Power iteration with two-sided bounds for two electrons on two triangles that share a side

The bonds ⟨ij⟩ are 1–2, 1–3, 2–3, 2–4, 3–4. An up and a down electron hop with amplitude −t, and have energy U on the same site and V on bonded sites. Enclose the lowest eigenvalue E₀ for
  (a) t = 2; U = −4; V = 3
  (b) t = 3 on 2–3 and 1 elsewhere; U = −2; V = −4
  (c) t = 1; U = −2; V = 3
  (d) t = 2; U = 12; V = 3

Bounds are rounded outwards (lower ones down, upper ones up). Percentages come from the rounded numbers as printed.

(a) Let ψ depend on the particles' sites, in the order named. No off-diagonal element is positive, so by Perron–Frobenius some ground state is nonnegative and has every symmetry. Up to the site permutations (1 4) and (2 3), and exchanging the electrons, the amplitudes (with their weights) are ψ₁ on [1,1] (2), ψ₂ on [1,2] (8), ψ₃ on [1,4] (2), ψ₄ on [2,2] (2), ψ₅ on [2,3] (2). The weight w counts the configurations that share an amplitude. H is symmetric for the squared norm Σ wψ², and ⟨H⟩ = Σ wψ(Hψ)/Σ wψ². On the amplitudes, H acts as
  (Hψ)₁ = −4ψ₁ − 8ψ₂
  (Hψ)₂ = −2ψ₁ + ψ₂ − 2ψ₃ − 2ψ₄ − 2ψ₅
  (Hψ)₃ = −8ψ₂
  (Hψ)₄ = −8ψ₂ − 4ψ₄ − 4ψ₅
  (Hψ)₅ = −8ψ₂ − 4ψ₄ + 3ψ₅

For any positive ψ, E₀ lies between the least and the greatest ratio Hψ/ψ (Collatz–Wielandt), taken entry by entry. A well-chosen constant minus H amplifies the ground state. Apply 2 − H repeatedly, removing common factors. Each row gives valid bounds, rounded outwards, with the first entry that sets each, and the best are kept:
ψ | Hψ | least ratio | greatest ratio
(1, 1, 1, 1, 1) | (−12, −7, −8, −16, −9) | −16.0000 (ψ₄) | −7.0000 (ψ₂)
(14, 9, 10, 18, 11) | (−128, −97, −72, −188, −111) | −10.7778 (ψ₂) | −7.2000 (ψ₃)
(156, 115, 92, 224, 133) | (−1544, −1095, −920, −2348, −1417) | −10.6542 (ψ₅) | −9.5217 (ψ₂)
The last ψ has ⟨H⟩ = −3087234/307130 ≤ −10.0518.

Hence −10.6542 ≤ E₀ ≤ −10.0518, a gap of 10% of the trial energy's depth below the best unsymmetrized configuration (at −4). Numerically (uncertified) E₀ ≈ −10.0735, so the lower bound has 96% of the slack.

(b) Now
  (Hψ)₁ = −2ψ₁ − 4ψ₂
  (Hψ)₂ = −ψ₁ − 7ψ₂ − ψ₃ − ψ₄ − ψ₅
  (Hψ)₃ = −4ψ₂
  (Hψ)₄ = −4ψ₂ − 2ψ₄ − 6ψ₅
  (Hψ)₅ = −4ψ₂ − 6ψ₄ − 4ψ₅

Apply −1 − H repeatedly:
ψ | Hψ | least ratio | greatest ratio
(1, 1, 1, 1, 1) | (−6, −11, −4, −12, −14) | −14.0000 (ψ₅) | −4.0000 (ψ₃)
(5, 10, 3, 11, 13) | (−50, −102, −40, −140, −158) | −13.3334 (ψ₃) | −10.0000 (ψ₁)
(45, 92, 37, 129, 145) | (−458, −1000, −368, −1496, −1722) | −11.8759 (ψ₅) | −9.9459 (ψ₃)
The last ψ has ⟨H⟩ = (−41220 − 736000 − 27232 − 385968 − 499380)/(4050 + 67712 + 2738 + 33282 + 42050) ≤ −11.2779.

Hence −11.8759 ≤ E₀ ≤ −11.2779, a gap of 8.2% of the trial energy's depth below the best unsymmetrized configuration (at −4). Numerically E₀ ≈ −11.3267, so the lower bound has 92% of the slack.

(c) Now
  (Hψ)₁ = −2ψ₁ − 4ψ₂
  (Hψ)₂ = −ψ₁ + 2ψ₂ − ψ₃ − ψ₄ − ψ₅
  (Hψ)₃ = −4ψ₂
  (Hψ)₄ = −4ψ₂ − 2ψ₄ − 2ψ₅
  (Hψ)₅ = −4ψ₂ − 2ψ₄ + 3ψ₅

Apply 2 − H repeatedly:
ψ | Hψ | least ratio | greatest ratio
(1, 1, 1, 1, 1) | (−6, −2, −4, −8, −3) | −8.0000 (ψ₄) | −2.0000 (ψ₂)
(8, 4, 6, 10, 5) | (−32, −21, −16, −46, −21) | −5.2500 (ψ₂) | −2.6666 (ψ₃)
(48, 29, 28, 66, 31) | (−212, −115, −116, −310, −155) | −5.0000 (ψ₅) | −3.9655 (ψ₂)
(308, 173, 172, 442, 217) | (−1308, −793, −692, −2010, −925) | −4.5839 (ψ₂) | −4.0232 (ψ₃)
The last ψ has ⟨H⟩ = −4319578/973234 ≤ −4.4383.

Hence −4.5839 ≤ E₀ ≤ −4.4383, a gap of 6.0% of the trial energy's depth below the best unsymmetrized configuration (at −2). Numerically E₀ ≈ −4.4457, so the lower bound has 95% of the slack.

(d) Now
  (Hψ)₁ = 12ψ₁ − 8ψ₂
  (Hψ)₂ = −2ψ₁ + ψ₂ − 2ψ₃ − 2ψ₄ − 2ψ₅
  (Hψ)₃ = −8ψ₂
  (Hψ)₄ = −8ψ₂ + 12ψ₄ − 4ψ₅
  (Hψ)₅ = −8ψ₂ − 4ψ₄ + 3ψ₅

Apply 11 − H repeatedly:
ψ | Hψ | least ratio | greatest ratio
(1, 1, 1, 1, 1) | (4, −7, −8, 0, −9) | −9.0000 (ψ₅) | 4.0000 (ψ₁)
(7, 18, 19, 11, 20) | (−60, −96, −144, −92, −128) | −8.5715 (ψ₁) | −5.3333 (ψ₂)
(137, 294, 353, 213, 348) | (−708, −1808, −2352, −1188, −2160) | −6.6629 (ψ₃) | −5.1678 (ψ₁)
The last ψ has ⟨H⟩ = −8116368/1311190 ≤ −6.1900.

Hence −6.6629 ≤ E₀ ≤ −6.1900, a gap of 7.6% of the trial energy's depth below the best unsymmetrized configuration (at 0). Numerically E₀ ≈ −6.1999, so the lower bound has 98% of the slack.